Moment hierarchy for the spin-1/2 Heisenberg model on the tungsten carbide net

Spins 1/2 sit on the infinite tungsten carbide net (trigonal-prismatic sites). Its 3D cell has two sites (A1, A2), and A2(−1,0,0) is A2 shifted by (−1,0,0) cells. Each cell's six bonds are equivalent, with J = 1: A1–A2, A1–A2(−1,0,0), A1–A2(0,1,0), A1–A2(0,0,1), A1–A2(−1,0,1), A1–A2(0,1,1).
H = Σ J Sᵢ·Sⱼ counts each bond once, with ħ = 1. Bound the ground-state energy per site, e.

Bounds and proved ranges are rounded outwards (lower ends down, upper ends up), and a tiny safety margin can shift even round values. Gaps and percentages come from the printed numbers.

Let c be the mean of ⟨S·S⟩ over the bonds. Then e = 3c. Squares give a first bound. Their four-spin terms cancel by S×S = iS, and an unbonded pair is given its extreme S·S.
Let S be A1's spin, and L the sum over A2, A2(−1,0,0), A2(0,1,0), A2(0,0,1), A2(−1,0,1), A2(0,1,1). For U = −4S − 0.5 L + iS×L and V = 2 + S·L,
  0 ≤ U†·U + V² = 16 + 14S·L + L².
On average S·L = 6c and L² ≤ 12, so 84c ≥ −28.
Multiplying by 1/28 gives e ≥ −1.0000.

Any state bounds e from above. These repeat a unit along the given cell vectors, perhaps with commuting or disjoint gates on top, so that interval arithmetic can evaluate them on the infinite lattice.
optimized unit | repeated by | e ≤
two unentangled spins | (1,0,0) (0,1,0) (0,0,1) | −0.75 + 10⁻⁶
two spins with 6 commuting gates exp(−iθSᶻSᶻ), one a bond, in local axes | (1,0,0) (0,1,0) (0,0,1) | −0.8848
one 16-site cluster | (2,2,0) (1,−1,0) (0,1,2) | −0.8307
one 16-site cluster joined by four 4-site gates | (2,2,0) (1,−1,0) (0,1,2) | −0.8689

The matrix ⟨P†Q⟩ over any list of operators is positive semidefinite in every state. A ground state averaged over symmetries keeps its energy, so entries can be equated under translations and 24 point operations, and many vanish or coincide by spin symmetries and time reversal. Optimizing over the remaining entries, or moments, is a semidefinite program, whose dual certificate is verified in interval arithmetic. The list is centred on A1, with 1 included, and reach is the sum of an operator's sites' distances from the centre, in bonds. For example, with A1, A2, A2(−1,0,0) as sites 0 to 2, the matrix's real part, summed over components, includes
P \ Q | S₀ | S₁ | S₂ | iS₀×S₁ | iS₀×S₂
S₀ | 3/4 | c | c | −c | −c
S₁ | c | 3/4 | ⟨S₁·S₂⟩ | c | 0
S₂ | c | ⟨S₁·S₂⟩ | 3/4 | 0 | c
iS₀×S₁ | −c | c | 0 | 3/8 − (1/2)c | (1/2)⟨S₁·S₂⟩
iS₀×S₂ | −c | 0 | c | (1/2)⟨S₁·S₂⟩ | 3/8 − (1/2)c

rung | operators added (how many) | moments | e ≥ | relative gap to −0.8848 | seconds
1 | Sᵢ to reach 1 (7) | 4 | −2.2501 | 154% | <0.1
2 | Sᵢ to reach 3 (69) | 41 | −2.2501 | 154% | <0.1
3 | Sᵢ·Sⱼ on bonds to reach 5 (126) | 163 | −1.4301 | 62% | 0.3
4 | Sᵢ×Sⱼ on bonds to reach 5 (126) | 406 | −0.9522 | 7.6% | 1
5 | rank-2 SᵢSⱼ on bonds to reach 5 (126) | 406 | −0.9522 | 7.6% | 2
6 | products of spins two steps apart to reach 2 (105) | 987 | −0.9294 | 5.0% | 5
7 | three-spin products to reach 2 (60) | 1054 | −0.9288 | 5.0% | 5
8 | Sᵢ to reach 4 (143); Sᵢ·Sⱼ on bonds to reach 7 (288); rank-2 SᵢSⱼ on bonds to reach 7 (288); three-spin products to reach 4 (228) | 3317 | −0.9227 | 4.3% | 53
Rank 2 is the symmetric traceless part of the tensor product, and pairs two steps apart get all three products. Three-spin products live on connected triples, as Sᵢ(Sⱼ·Sₖ) and Sᵢ·(Sⱼ×Sₖ). The levels of a six-arm star require 6c ≥ −2, but rungs 1, 2 and 3 have −4.500, −4.500 and −2.860. Rung 4 has −1.904.

Starting from rung 7's −0.9288, each group of operators is either dropped or extended by one shell, and the extensions' gains were used to choose rung 8:
operators | e ≥ if dropped | next reach (how many) | moments | e ≥ if extended
Sᵢ | −0.9532 | 4 (143) | 1394 | −0.9261
Sᵢ·Sⱼ on bonds | −0.9288 | 7 (288) | 1450 | −0.9287
Sᵢ×Sⱼ on bonds | −0.9457 | 7 (288) | 1843 | −0.9239
rank-2 SᵢSⱼ on bonds | −0.9288 | 7 (288) | 2239 | −0.9288
products of spins two steps apart | −0.9369 | 4 (609) | 3106 | −0.9266
three-spin products | −0.9294 | 3 (180) | 1234 | −0.9253
Dropping Sᵢ costs most, 0.0244 or 55% of that rung's gap. Of the extensions that were run, that of Sᵢ×Sⱼ on bonds gains most, 0.0049 or 11% of that rung's gap. Adding Sᵢ·Sⱼ on bonds gained 0.82 at first, but none of that is lost by dropping them now.

Rung 8 raises the −1.0000 worked out above to −0.9227, with a separate certificate that isn't printed. So −0.9227 ≤ e ≤ −0.8848, which is 0.1348 to 0.1727 below the unentangled state's −0.75. Quantum Monte Carlo on 1024 sites at temperature 1/40 gives an uncertified −0.9025 ± 0.0002, 53% of the way from the lower bound to the upper. Minimizing and maximizing a mean under rung 7 and e ≤ −0.8848 bounds it too.
symmetry-averaged mean | rung 8, uncertified | proved range
S·S on A1–A1(1,0,0) (2 steps) | 0.215 | 0.148 to 0.247
S·S on A1–A1(0,0,1) (2 steps) | 0.224 | ≥ 0.144
S·S on A1–A2(1,1,0) (3 steps) | −0.211 | −0.281 to −0.097
S·S on A1–A2(1,0,0) (3 steps) | −0.204 | −0.273 to −0.078
S·S on A1–A1(1,−1,0) (4 steps) | 0.205 | ≥ 0.029

At other values of the spin S, rung 7 and a state with commuting gates, its repeating unit and angles chosen afresh for each row, give these bounds, beside the rung's uncertified means, all divided by S²:
S | e/S² ≥ | e/S² ≤ | relative gap | c | S·S on A1–A1(1,0,0)
1 | −3.3372 | −3.2601 | 2.4% | −1.11 | 0.93
3/2 | −3.2188 | −3.1712 | 1.5% | −1.07 | 0.95
2 | −3.1616 | −3.1275 | 1.1% | −1.05 | 0.96
5/2 | −3.1280 | −3.1016 | 0.85% | −1.04 | 0.97
3 | −3.1059 | −3.0844 | 0.70% | −1.04 | 0.98